Bounds on the spin states of a dimer of corner-sharing t₂g ions with nine electrons

The cluster has six orbitals and nine electrons, with model parameters in eV:
- ion A: orbitals xz, yz and xy at ε = 0, with xz raised by 0.3; U = 5, J = 0.8
- ion B: orbitals xz, yz and xy at ε = −0.5, with xz raised by 0.3; U = 5, J = 0.8
Each atom has Σ εᵢnᵢ + U Σ nᵢ↑nᵢ↓, plus Kanamori's (U − 5J/2)nᵢnⱼ − 2J Sᵢ·Sⱼ + J(c†ᵢ↑c†ᵢ↓cⱼ↓cⱼ↑ + h.c.) for each pair of its orbitals. The hopping −t Σσ (c†ᵢσ cⱼσ + h.c.) has t = 0.5 for A(xz)–B(xz) and A(yz)–B(yz).

E(S) is this finite model's lowest energy with total spin S, measured from 51.7 eV, the rounded minimum without hopping. Which spin is lowest, and how much of the Hilbert space does a proof need?

Bounds are rounded outwards (lower ones down, upper ones up). Unless stated otherwise, differences and percentages come from the printed numbers.

Write n(s) for an atom with n electrons and spin s. The atomic multiplets used below are
- A: 3(1/2) at 10.446 and 12.154; 4(1) at 19.9; 4(0) at 21.370, 21.5, 21.8 and 24.030; 5(1/2) at 34.3 and 34.6; 6(0) at 51.6
- B: 3(1/2) at 8.946 and 10.654; 4(1) at 17.9; 4(0) at 19.370, 19.5, 19.8 and 22.030; 5(1/2) at 31.8 and 32.1; 6(0) at 48.6

Sort the states of spin S into classes by the multiplet on each atom. If a state's parts have lengths xₖ, then ⟨H⟩ ≥ Σ fₖxₖ² − 2Σ τₖₗxₖxₗ, where fₖ is class k's atomic energy and τₖₗ, for l < k, is the norm of the hopping between two classes. So this comparison matrix's lowest eigenvalue bounds E(S) from below. H also conserves the parity of the electron count in each of {A(xz), B(xz)}, {A(yz), B(yz)}, A(xy) and B(xy), so each parity sector can have its own matrix, and E(S) is at least the least of their bounds. Numerically a lowest state lies in (even, odd, even, even) for S = 1/2 and 3/2. There the matrix has 14 classes for S = 1/2 and two classes for S = 3/2.

class | A B | f | τ to earlier rows, S = 1/2 | τ to earlier rows, S = 3/2 | x² at the bound, S = 1/2 | true weight
1 | 4(1) 5(1/2) | 0 | – | – | 0.680 | 0.720
2 | 5(1/2) 4(1) | 0.5 | 0.250 to 1 | 0.500 to 1 | 0.183 | 0.173
3 | 4(0) 5(1/2) | 1.6 | 0.433 to 2 | no such state | 0.026 | 0.014
4 | 4(0) 5(1/2) | 1.77 | 0.535 to 2 | no such state | 0.024 | 0.020
5 | 5(1/2) 4(0) | 2.1 | 0.433 to 1, 0.250 to 3, 0.309 to 4 | no such state | 0.034 | 0.026
6 | 4(0) 5(1/2) | 2.2 | – | no such state | 0.0006 | 0.00003
7 | 5(1/2) 4(0) | 2.27 | 0.535 to 1, 0.309 to 3, 0.0592 to 4, 0.122 to 6 | no such state | 0.038 | 0.036
8 | 5(1/2) 4(0) | 2.7 | 0.122 to 4, 0.250 to 6 | no such state | 0.0002 | <10⁻⁵
9 | 4(0) 5(1/2) | 4.43 | 0.298 to 2, 0.172 to 5, 0.106 to 7, 0.218 to 8 | no such state | 0.002 | 0.001
10 | 5(1/2) 4(0) | 4.93 | 0.298 to 1, 0.172 to 3, 0.106 to 4, 0.218 to 6, 0.191 to 9 | no such state | 0.003 | 0.003
11 | 3(1/2) 6(0) | 7.346 | 0.503 to 1, 0.291 to 3, 0.457 to 4, 0.201 to 6, 0.0241 to 9 | no such state | 0.005 | 0.005
12 | 6(0) 3(1/2) | 8.846 | 0.503 to 2, 0.291 to 5, 0.457 to 7, 0.201 to 8, 0.0241 to 10 | no such state | 0.002 | 0.001
13 | 3(1/2) 6(0) | 9.054 | 0.349 to 1, 0.201 to 3, 0.107 to 4, 0.291 to 6, 0.392 to 9 | no such state | 0.002 | 0.001
14 | 6(0) 3(1/2) | 10.554 | 0.349 to 2, 0.201 to 5, 0.107 to 7, 0.291 to 8, 0.392 to 10 | no such state | 0.0005 | 0.0004

With their entries unrounded, the matrices' lowest eigenvalues are at least −0.434 and −0.310. Next, keep all states below a cut in f. Alone they give an upper bound. Keeping their coupling to the rest, whose own block is replaced by floors from its comparison matrix, gives a lower bound. For S = 1/2 the cuts keep 16, 48, 54 and 67 of 70 states. The last row is a verified diagonalization, and the others took 0.2 s in all.

method | E(1/2) | E(3/2)
classes by charge alone | ≥ −0.867 | ≥ −0.584
classes by multiplet | ≥ −0.458 | ≥ −0.379
classes by multiplet and parity | ≥ −0.434 | ≥ −0.310
cut at 1 eV | [−0.434, −0.103] | [−0.310, −0.309]
cut at 3 eV | [−0.401, −0.312] | [−0.310, −0.309]
cut at 6 eV | [−0.399, −0.333] | [−0.310, −0.309]
cut at 10 eV | [−0.399, −0.394] | [−0.310, −0.309]
all states | [−0.3989, −0.3988] | [−0.3091, −0.3090]

For S = 1/2 the multiplet bound in the sector shown misses the last row's upper end by 0.0352 eV, or 8.8% of |E(1/2)|, which measures the gain from hopping. Making the true state's couplings between classes all negative accounts for 100% of the unrounded slack; that part is interference around loops of classes. The ground state is a doublet, and the quartet is 89.7 to 89.9 meV higher. Given its upper bound, the rows down to classes by multiplet already exclude the other spin shown.

With every hopping scaled, the bound by multiplet and parity and a numerical eigenvector give these brackets.

factor | E(1/2) | E(3/2) | width/|E(1/2)|
0.25 | [−0.02566, −0.02543] | [−0.02951, −0.02950] | 0.90%
0.5 | [−0.1052, −0.1019] | [−0.10356, −0.10355] | 3.2%
1.5 | [−0.939, −0.840] | [−0.66597, −0.66596] | 12%
2 | [−1.547, −1.369] | [−1.08790, −1.08789] | 13%